A lower bound from overlapping impurity models for a C₂₄H₁₄ hydrocarbon with five hexagons and one heptagon in the Hubbard model

The molecule is C₂₄H₁₄, with the SMILES C1=Cc2ccc3c4cccc5cccc(c6ccc(c2c36)C=C1)c54. Its 24 carbons, numbered in that order, have one π orbital each, and the 29 bonds are 1–2–…–21, 22–23, 1–23, 3–20, 6–21, 7–24, 11–24, 15–24, 16–21 and 19–22. The Hamiltonian is H = −t Σ hᵢⱼ + U Σ nᵢ↑nᵢ↓, where hᵢⱼ = Σσ (c†ᵢσ cⱼσ + h.c.) hops along a bond. Here t = 1 and U = 2, so energies are in units of t.

We bound E₀, the lowest energy of this finite lattice model with 24 π electrons, by writing H as small impurity models plus free electrons.

Bounds are rounded outwards (lower ones down, upper ones up, after a tiny safety margin that can shift even round values). Gaps and their percentages come from the printed numbers.

The Hückel levels are −2.617, −2.294, −1.911, −1.846, −1.652, −1.428, −1.247, −1 (three times), −0.731, −0.149, 0.441, 0.445, 1 (three times), 1.130, 1.466, 1.738, 1.802, 1.978, 2.265 and 2.611, so 24 free electrons close a shell below a gap of 0.590. The best determinant found, which breaks spin symmetry with |n↑ − n↓| up to 0.06, gives −21.738 and a matrix-product state of bond dimension 320 gives E₀ ≤ −23.227. The difference, 1.489, serves as the correlation energy.

Let P be the spin-summed density matrix of free electrons at a temperature τ. For τ = 0.5, the best of seven tried for single atoms, the chemical potential is 0.01 and the occupations, each rounded from its full value, are 1.99, 1.98, 1.96, 1.95, 1.93, 1.89, 1.85, 1.76 (×3), 1.63, 1.15, 0.59 (×2), 0.24 (×3), 0.19, 0.10, 0.06, 0.05, 0.04, 0.02 and 0.01. In P, atom i is tied to just one other orbital, its bath fᵢ ∝ Σ Pᵢⱼcⱼ over j ≠ i. Since 2n↑n↓ = (n − 1)² + (n − 1), we take from H, for each atom, the two-orbital piece (nᵢ − 1)² − vΣσ(c†ᵢσfᵢσ + h.c.) + a(nᵢ − 1) + b(Σσ f†ᵢσfᵢσ − 1), with fᵢ normalized. What remains has no interaction, and the lowest energies of all the parts add up to a lower bound, although the fᵢ overlap. A piece's lowest energy is taken over all electron numbers. Below, fᵢ is row i of 100P, rounded and without its smallest entries, for the first of the equivalent atoms; v, a and b are tuned; and the slack is the piece's mean in the symmetry-averaged trial state less its bound.

atoms | fᵢ ∝ | v | a | b | energy ≥ | slack
1, 23 | 57c₂ + 55c₂₃ − 8c₄ − 8c₁₉ − 7c₂₀ + 3c₆ | 0.5 | −0.14 | −0.17 | −0.6182 | 0.080
2, 22 | 57c₁ + 50c₃ − 10c₂₂ − 7c₅ − 6c₁₉ − 5c₂₁ | 0.42 | −0.13 | −0.17 | −0.4779 | 0.095
3, 19 | 51c₄ + 50c₂ + 46c₂₀ − 13c₆ − 8c₂₃ − 6c₂₂ − 5c₁₈ − 3c₁₆ + 3c₂₄ | 0.58 | −0.14 | −0.16 | −0.7633 | 0.089
4, 18 | 59c₅ + 51c₃ − 14c₂₁ − 8c₁ − 6c₇ − 5c₁₉ + 3c₁₅ + 3c₁₇ | 0.46 | −0.11 | −0.1 | −0.5472 | 0.072
5, 17 | 59c₄ + 52c₆ − 14c₂₀ − 8c₈ − 7c₂ − 5c₂₄ − 4c₁₆ + 3c₁₀ + 3c₁₈ | 0.51 | −0.11 | −0.1 | −0.6360 | 0.067
6, 16 | 52c₅ + 47c₂₁ + 45c₇ − 13c₃ − 11c₁₅ − 6c₉ − 4c₁₇ + 3c₁ − 3c₁₁ + 3c₁₃ − 3c₁₉ | 0.49 | −0.15 | −0.14 | −0.6002 | 0.085
7, 15 | 52c₈ + 48c₂₄ + 45c₆ − 15c₁₀ − 11c₁₆ − 6c₄ − 4c₁₄ − 3c₁₂ + 3c₁₈ − 3c₂₀ | 0.58 | −0.12 | −0.09 | −0.7634 | 0.069
8, 14 | 58c₉ + 52c₇ − 14c₁₁ − 8c₅ − 5c₂₁ + 4c₁₃ − 4c₁₅ | 0.4 | −0.14 | −0.13 | −0.4435 | 0.081
9, 13 | 58c₈ + 58c₁₀ − 14c₂₄ − 7c₁₂ − 6c₆ + 4c₁₄ + 3c₁₆ | 0.6 | −0.1 | −0.1 | −0.8001 | 0.043
10, 12 | 58c₉ + 51c₁₁ − 15c₇ − 7c₁₃ + 3c₅ − 3c₁₅ + 3c₂₁ | 0.37 | −0.14 | −0.12 | −0.3932 | 0.081
11 | 51c₁₀ + 51c₁₂ + 47c₂₄ − 14c₈ − 14c₁₄ − 3c₆ − 3c₁₆ | 0.72 | −0.01 | 0 | −1.0244 | 0.049
20 | 49c₂₁ + 46c₃ + 46c₁₉ − 14c₅ − 14c₁₇ − 7c₁ − 7c₂₃ − 3c₇ − 3c₁₅ | 0.54 | −0.07 | −0.08 | −0.6902 | 0.076
21 | 49c₂₀ + 47c₆ + 47c₁₆ − 14c₄ − 14c₁₈ − 11c₂₄ − 5c₂ − 5c₈ − 5c₁₄ − 5c₂₂ + 3c₁₀ + 3c₁₂ | 0.6 | −0.08 | −0.06 | −0.8001 | 0.053
24 | 48c₇ + 48c₁₅ + 47c₁₁ − 14c₉ − 14c₁₃ − 11c₂₁ − 5c₅ − 5c₁₇ + 3c₃ + 3c₁₉ | 0.51 | −0.08 | −0.1 | −0.6361 | 0.061

The 24 pieces add up to at least −15.2368. H's one-body matrix less theirs has eigenvalues e = −1.134, −0.816, −0.468, −0.385, −0.212, −0.050, 0.052, 0.115, 0.138, 0.152, 0.154, 0.155, 0.156, 0.159, 0.192, 0.227, 0.312, 0.379, 0.652, 0.821, 0.960, 1.149, 1.264 and 1.627, and the remainder is Σ e(n − 1) over those orbitals. With 24 electrons Σ e(n − 1) is at least −10.198, so E₀ ≥ −10.198 − 15.2368 = −25.4348. The 24 pieces' slacks add up to 1.763, which is 80% of the 2.2078 between this and the upper bound. The pieces take so much hopping that the gap at the Fermi level shrinks from 0.590 to almost nothing in the remainder.

With P unrounded, τ sets how far the baths reach. A piece can also be a bond with its baths (orthogonalized to it and each other), any one-body terms and tuned shares of U. Each bound is found and verified in about 0.6 s for atoms and 2.6 s for bonds, and gaps are shares of the correlation energy.

τ | neighbours' share of Σ Pᵢⱼ², i ≠ j | E₀ ≥ from 24 atoms | gap | E₀ ≥ from 29 bonds | gap
0.1 | 85% | −26.223 | 201% | −24.621 | 94%
0.2 | 88% | −25.811 | 174% | −24.512 | 86%
0.3 | 91% | −25.519 | 154% | −24.417 | 80%
0.5 | 95% | −25.365 | 144% | −24.246 | 68%
0.7 | 97% | −25.501 | 153% | −24.213 | 66%
1 | 99% | −25.838 | 175% | −24.301 | 72%
2 | 99.9% | −26.423 | 215% | −24.545 | 89%

Without baths, the bounds and gaps are −33.692 (703%) for atoms, −30.935 (518%) for bonds, −27.712 (301%) for triples and −25.457 (150%) for connected sets of four. At best, −24.213 ≤ E₀ ≤ −23.227. At other U, the best of those temperatures give:

U | best determinant | E₀ ≤ | τ | E₀ ≥ from atoms | gap | τ | E₀ ≥ from bonds | gap
4 | −12.975 | −15.934 | 1 | −19.900 | 134% | 1 | −17.560 | 55%
8 | −6.850 | −8.963 | 2 | −13.002 | 191% | 2 | −10.412 | 69%